Choosing moments to bound the energy of furfural in the Hubbard model

The molecule is C₅H₄O₂, with the SMILES O=Cc1ccco1. Its seven heavy atoms, numbered in that order, have one π orbital each, and the seven bonds are 1–2–…–7 and 3–7. The Hamiltonian is H = −t Σ hᵢⱼ + Σ εᵢnᵢ + U Σ nᵢ↑nᵢ↓, where hᵢⱼ = Σσ (c†ᵢσ cⱼσ + h.c.) hops along a bond. Here t = 1 and U = 8, so energies are in units of t. The site energy εᵢ is −1 on oxygen 1, −6 on oxygen 7, and 0 elsewhere.

E₀ is the lowest energy of this finite lattice model with eight π electrons. Which of nine families of constraints raise a lower bound on it most cheaply?

Bounds are rounded outwards (lower ones down, upper ones up). Unless stated otherwise, gaps and percentages come from the printed numbers.

The Hückel levels are −6.330, −1.877, −1.442, −0.709, 0.335, 1.240 and 1.782, so eight free electrons close a shell below a gap of 1.044, at a total of −20.72. With the interaction, the best determinant found, which breaks spin symmetry with |n↑ − n↓| up to 0.97, gives E₀ ≤ −6.56835, and a Lanczos vector of spin 0 over 1225 determinants gives E₀ ≤ −7.14057. Their difference, 0.57222, serves as the correlation energy.

A ground state makes the matrix ⟨A†B⟩ positive semidefinite for A, B in any list of operators, and has ⟨A†(Σnᵢ − 8)⟩ = 0, so the least ⟨H⟩ under these conditions is a lower bound. The first list has 1, cᵢσ, nᵢ, nᵢ↑nᵢ↓, cᵢ↑cᵢ↓, the spins Sᵢ and their adjoints. Averaging over spin rotations leaves 161 unknown moments, and the bound is −12.45982. No state has the optimal moments found. They make atom 2 empty, single and double with probabilities p₀ = 0.000, p₁ = 1.000 and p₂ = 0.000, for which Cauchy–Schwarz limits √(⟨h₁₂⟩² + ⟨h₂₃⟩²) to √(8p₁)(√p₀ + √p₂) = 0.00, yet they have √(1.752² + 0.936²) = 1.99.

At atom 3 the equations of motion are
  [c₃↑, H] = −c₂↑ − c₄↑ − c₇↑ + 8n₃↓c₃↑,
  [n₃↓c₃↑, H] = 8n₃↓c₃↑ − (n₃↓c₂↑ − S⁻₃c₂↓ + c†₂↓c₃↑c₃↓) − (n₃↓c₄↑ − S⁻₃c₄↓ + c†₄↓c₃↑c₃↓) − (n₃↓c₇↑ − S⁻₃c₇↓ + c†₇↓c₃↑c₃↓).
They suggest some of these nine candidates, each taken together with adjoints, spin-rotated images and i ↔ j:
- Hubbard operators: nᵢ↓cᵢ↑ on the 7 atoms
- bond hops: c†ᵢσ cⱼσ′ on the 7 bonds
- spin-dressed electrons: Sᶻᵢcⱼ↑ + S⁻ᵢcⱼ↓ on the 7 bonds
- pair-dressed holes: c†ⱼ↓cᵢ↑cᵢ↓ on the 7 bonds
- exchange operators: Sᵢ·Sⱼ on the 7 bonds
- spin twists: Sᵢ×Sⱼ on the 7 bonds
- distant spin dressings: Sᶻᵢcₖ↑ + S⁻ᵢcₖ↓ on the 8 pairs i, k two bonds apart
- distant pair dressings: c†ₖ↓cᵢ↑cᵢ↓ on the 8 pairs i, k two bonds apart
- three-site density matrices: ρ ⪰ 0 on the 8 connected triples

Each round tries every candidate left. The table gives the share of the remaining gap that it closes, and in brackets the moments that it adds. Of those that close at least 2% and a third of the round's largest share, the best per added moment is kept. A row ends when its family is kept. We stop after six rounds. Figures for sets whose bounds aren't printed use unrounded values.

candidate | round 1 | round 2 | round 3 | round 4 | round 5 | round 6
Hubbard operators | 90% (63)
bond hops | 89% (195) | 14% (181) | 19% (157) | 15% (183) | 11% (139)
spin-dressed electrons | 0% (167) | 62% (216)
pair-dressed holes | 68% (152) | 5% (208) | 6% (320) | 13% (320) | 11% (413) | 14% (397)
exchange operators | 0% (91) | 0% (91) | <0.1% (91) | 0.1% (83) | 1% (62) | 1% (70)
spin twists | 0% (21) | 0% (21) | 38% (21)
distant spin dressings | 0% (204) | 18% (254) | 64% (366) | 44% (366)
distant pair dressings | 6% (184) | 1% (248) | 2% (375) | 5% (375) | 7% (473) | 10% (468)
three-site density matrices | 96% (589) | 62% (544) | 58% (456) | 33% (448) | 28% (416) | 27% (384)

round | added | moments | largest block | seconds for the kept set | E₀ ≥ | gap/correlation energy
1 | Hubbard operators | 224 | 14 | 0.07 | −7.65578 | 90%
2 | spin-dressed electrons | 440 | 28 | 0.2 | −7.33401 | 34%
3 | spin twists | 461 | 28 | 0.3 | −7.25965 | 21%
4 | distant spin dressings | 827 | 44 | 1.2 | −7.20730 | 12%
5 | bond hops | 966 | 44 | 1.5 | −7.20025 | 10%
6 | three-site density matrices | 1350 | 44 | 2.8 | −7.18388 | 7.6%

The spin-dressed electrons work together with the Hubbard operators: they raise the bound by under 0.001 in round 1, but by 0.32177 in round 2. Once the Hubbard operators are in, the gain from three-site density matrices falls from 5.098 to 0.322. Leaving one family out of the final set multiplies its gap by 2.2 (Hubbard operators), 2.4 (spin-dressed electrons), 1.14 (spin twists), 1.58 (distant spin dressings), 1.10 (bond hops) and 1.38 (three-site density matrices).

Here are some uncertified moments of the optima found, beside the trial state's. Spin correlations are left out where the energy needn't fix them yet.

moment | round 1 | round 2 | round 6 | trial state
⟨n₁⟩ | 1.032 | 1.015 | 1.015 | 1.014
⟨n₂⟩ | 1.015 | 0.996 | 0.994 | 0.992
⟨n₃⟩ | 1.021 | 1.021 | 1.021 | 1.020
⟨n₄⟩ | 1.009 | 1.008 | 1.008 | 1.008
⟨n₅⟩ | 1.006 | 1.009 | 1.009 | 1.009
⟨n₆⟩ | 1.011 | 1.024 | 1.023 | 1.022
⟨n₇⟩ | 1.906 | 1.928 | 1.931 | 1.936
⟨n₁↑n₁↓⟩ | 0.050 | 0.033 | 0.034 | 0.034
⟨n₂↑n₂↓⟩ | 0.061 | 0.041 | 0.038 | 0.035
⟨n₃↑n₃↓⟩ | 0.062 | 0.064 | 0.062 | 0.060
⟨n₄↑n₄↓⟩ | 0.049 | 0.047 | 0.046 | 0.045
⟨n₅↑n₅↓⟩ | 0.048 | 0.049 | 0.048 | 0.046
⟨n₆↑n₆↓⟩ | 0.037 | 0.051 | 0.051 | 0.050
⟨n₇↑n₇↓⟩ | 0.906 | 0.928 | 0.931 | 0.936
⟨h₁₂⟩ | 0.882 | 0.809 | 0.818 | 0.843
⟨h₂₃⟩ | 0.751 | 0.628 | 0.522 | 0.458
⟨h₃₄⟩ | 0.768 | 0.765 | 0.791 | 0.788
⟨h₃₇⟩ | 0.434 | 0.392 | 0.380 | 0.364
⟨h₄₅⟩ | 0.777 | 0.680 | 0.577 | 0.513
⟨h₅₆⟩ | 0.814 | 0.807 | 0.813 | 0.836
⟨h₆₇⟩ | 0.458 | 0.384 | 0.373 | 0.358
⟨S₁·S₂⟩ | – | −0.592 | −0.592 | −0.628
⟨S₂·S₃⟩ | – | −0.387 | −0.257 | −0.215
⟨S₃·S₄⟩ | – | −0.508 | −0.507 | −0.529
⟨S₃·S₇⟩ | – | −0.022 | −0.015 | −0.014
⟨S₄·S₅⟩ | – | −0.432 | −0.297 | −0.257
⟨S₅·S₆⟩ | – | −0.547 | −0.547 | −0.587

With the multipliers checked in interval arithmetic, the families kept give −7.18388 ≤ E₀ ≤ −7.14057.